Weighted clusters for the spin-1/2 Heisenberg model on a partly bond-decorated prismatic pentagonal lattice, J = (0.5, 1, 0.6, −0.6)

Spins 1/2 sit on the infinite prismatic pentagonal lattice with an extra site on each bond of one kind. Its 2D cell has five sites (A, B1, B2, C1, C2), and B2(−1,0) is B2 shifted by (−1,0) cells. Each cell's seven bonds form four symmetry classes:
class 1, J₁ = 0.5: B1–B2, B1–B2(−1,0) (original bonds, making chains)
class 2, J₂ = 1: B1–C2(0,−1), B2–C1 (making dimers)
class 3, J₃ = 0.6: A–C1, A–C2 (making three-site paths)
class 4, J₄ = −0.6: A–A(1,0) (original bonds, making chains)
H = Σ J Sᵢ·Sⱼ counts each bond once, with ħ = 1. Bound the ground-state energy per site, e.

Bounds are rounded outwards (lower ones down, upper ones up). Unless stated otherwise, gaps and percentages come from the printed numbers.

Let c₁, c₂, c₃, c₄ be the means of ⟨S·S⟩ over each class. Then e = 0.2 c₁ + 0.4 c₂ + 0.24 c₃ − 0.12 c₄. Adding angular momenta shows −c₄ ≥ −1/4 on a bond, c₁ + c₂ ≥ −1 on a two-arm star (B1, B2, C2(0,−1)), c₂ + c₃ ≥ −1 on a two-arm star (C1, A, B2) and 2c₁ + c₂ ≥ −5/4 on a three-arm star (B1, B2, B2(−1,0), C2(0,−1)). Multiplying by 0.12, 0.12, 0.24 and 0.04 and summing gives e ≥ −0.4400.

Any state bounds e from above. These repeat a unit along the given cell vectors, perhaps with commuting or disjoint gates on top, so that interval arithmetic can evaluate them on the infinite lattice.
optimized unit | repeated by | e ≤
ten unentangled spins | (1,0) (1,−2) | −0.24 + 10⁻⁶
ten spins with 14 commuting gates exp(−iθSᶻSᶻ), one a bond, in local axes | (1,0) (1,−2) | −0.3616
one 10-site cluster | (1,0) (1,−2) | −0.3659
one 10-site cluster joined by one 4-site and one 3-site gate | (1,0) (1,−2) | −0.3711

For Anderson's cluster bound, spread one cell's total couplings, 1 for c₁, 2 for c₂, 1.2 for c₃ and −0.6 for c₄, over the matching terms in a cluster, to make an operator W. Averaged over its symmetry copies, ⟨W⟩ = 5e in the ground state, so e ≥ λ/5 for its lowest eigenvalue λ. The weights can be tuned, and other terms added with weights that cancel over equivalent places, since neither changes that average. These are five of 36 clusters tried with tuned weights, each the best trade-off of bound and simplicity in its size range, except IV, picked as a weaker contrast:
I, B1 with its three neighbours and five further sites: B1, C2(0,−1), A(0,−1), B2, B2(−1,0), C1, C1(−1,0), A, A(−1,0)
II, B1 with its three neighbours and six further sites: B1, C2(0,−1), A(0,−1), C1(0,−1), B2, B2(−1,0), C1, C1(−1,0), A, A(−1,0)
III, a class-2 bond with its three neighbours and eight further sites: B1, C2(0,−1), A(0,−1), C1(0,−1), B2(0,−1), B2, B2(−1,0), C1, C1(−1,0), A(1,−1), A(−1,−1), A, A(−1,0)
IV, A with its four neighbours and eight further sites: A, C1, C2, A(1,0), A(−1,0), B2, B1(0,1), A(2,0), A(−2,0), B1, B1(1,0), B2(0,1), B2(−1,1)
V, a class-4 bond with its six neighbours and eight further sites: A, A(1,0), A(−1,0), A(2,0), C1, C2, C1(1,0), C2(1,0), B2, B1(0,1), B2(1,0), B1(1,1), B1(1,0), B2(0,1), C1(0,1), C2(1,−1)

The table has certified lower bounds on e, with the number of free weights in brackets. The gap is from a row's best bound to the best trial state's energy, relative to that energy's magnitude, 0.3711.
cluster | sites | bonds by class | equal weights | tuned weights | added pair terms | added four-site terms | gap | seconds
I | 9 | 2+3+3+1 | −0.4008 | −0.3969 (2) | −0.3929 (6) | −0.3924 (24) | 5.7% | 0.2
II | 10 | 2+3+4+1 | −0.4093 | −0.3942 (3) | −0.3903 (7) | −0.3898 (25) | 5.0% | 0.3
III | 13 | 2+4+4+3 | −0.4021 | −0.3893 (5) | −0.3852 (18) | not run | 3.8% | 2
IV | 13 | 4+2+2+4 | −0.3988 | −0.3971 (1) | −0.3950 (4) | not run | 6.4% | 0.9
V | 16 | 4+6+4+3 | −0.3904 | −0.3891 (2) | −0.3859 (5) | not run | 4.0% | 22
On III, tuned weights close 41% of the gap from −0.4021 and added pair terms 13%. The 10 sites of II beat the 13 of IV by 0.0052.

Number the sites of III from 1 to 13. Each row's terms share its weight evenly.
for | terms | equal weight | mean in a ground state of that W | tuned weight
c₁ | 1–6, 1–7 | 1 | −0.356 | 1
c₂ | 1–2 | 0.5 | −0.406 | 1.302
c₂ | 4–5 | 0.5 | −0.705 | 0.232
c₂ | 6–8, 7–9 | 1 | −0.515 | 0.466
c₃ | 2–3 | 0.3 | −0.471 | 0.733
c₃ | 3–4 | 0.3 | −0.192 | 0.348
c₃ | 8–12, 9–13 | 0.6 | −0.434 | 0.119
c₄ | 3–10, 3–11 | −0.4 | 0.210 | −0.627
c₄ | 12–13 | −0.2 | 0.199 | 0.027
Equal weights let c₂ be −0.705 on 4–5 but −0.406 on the equivalent 1–2. Tuning gives these two terms the weights 0.23 and 1.3, and both means become −0.577 in a mixture of the tuned W's lowest states. For total Sᶻ = 1/2, 3/2, 5/2, 7/2, 9/2, W's lowest levels are −1.9466, −1.9466, −1.9067, −1.6554, −1.3723, and no other sector goes below the least of them. With these rounded weights, interval Cholesky factorization proves W ≥ −1.9467, so e ≥ −0.3894. The table's −0.3893 comes from a separate certificate, with the weights tuned to seven decimals.

That optimum still tells apart operators that the lattice makes equivalent. Added terms equalize the sets (a), (b) and (c) in turn, each the best of up to four tried, using six of the 13 further free weights.
set | added terms | mean just before its turn | weight
(a) | S·S on 1–12, 1–13 | −0.142 | 0.244
(a) | S·S on 3–6, 3–7 | −0.207 | −0.224
(a) | S·S on 6–10, 7–11 | −0.186 | −0.02
(b) | S·S on 1–10, 1–11 | 0.142 | −0.172
(b) | S·S on 5–10, 5–11 | 0.191 | 0.157
(b) | S·S on 6–13, 7–12 | 0.165 | 0.015
(c) | S·S on 1–3 | 0.205 | −0.233
(c) | S·S on 3–5 | 0.205 | −0.079
(c) | S·S on 6–12, 7–13 | 0.217 | 0.312
The nine earlier weights are now 1, 1.596, 0.145, 0.259, 0.724, 0.289, 0.187, −0.604, 0.004. With this rounding, W ≥ −1.9290, so e ≥ −0.3858, a gain of 0.0036. With unrounded weights, the three steps bring 51%, 35% and 14% of the gain. The table's −0.3852 comes from a separate certificate, with all 18 free weights tuned to seven decimals.

The best lower bound is the table's entry for III with added pair terms, whose certificate isn't printed. So −0.3852 ≤ e ≤ −0.3711, which is 0.1311 to 0.1452 below the unentangled state's −0.24. Quantum Monte Carlo on 900 sites at temperature 1/40 gives an uncertified −0.3767 ± 0.0001, 60% of the way from the lower bound to the upper.
uncertified mean | optimum of cluster III | best trial state | difference × coefficient in e
c₁ | −0.2249 | −0.1471 | 0.0156
c₂ | −0.5843 | −0.6310 | −0.0187
c₃ | −0.3394 | −0.2750 | 0.0155
c₄ | 0.2082 | 0.1941 | 0.0017
The last column adds up to 0.0141, which is cluster III's gap.

Retuning cluster III, without added terms, at other values of J₁ gives these bounds, beside its uncertified means:
J₁ | e ≥ | c₁ | c₂ | c₃ | c₄
−0.1 | −0.3597 | 0.07 | −0.68 | −0.25 | 0.22
0.1 | −0.3606 | −0.10 | −0.67 | −0.25 | 0.22
0.3 | −0.3719 | −0.18 | −0.63 | −0.30 | 0.21
0.7 | −0.4121 | −0.31 | −0.52 | −0.38 | 0.21
0.9 | −0.4390 | −0.36 | −0.47 | −0.40 | 0.21
1.3 | −0.5009 | −0.41 | −0.40 | −0.43 | 0.21
Used as a trial state at another J₁, the original ground state has energy e + (0.4 c₁)(J₁ − 0.5), which can't be below that row's bound. Since e ≤ −0.3711, J₁ = 1.3 gives c₁ ≥ (−0.5009 + 0.3711)/0.32 ≥ −0.406 and J₁ = 0.1 gives c₁ ≤ (−0.3606 + 0.3711)/(−0.16) ≤ −0.065.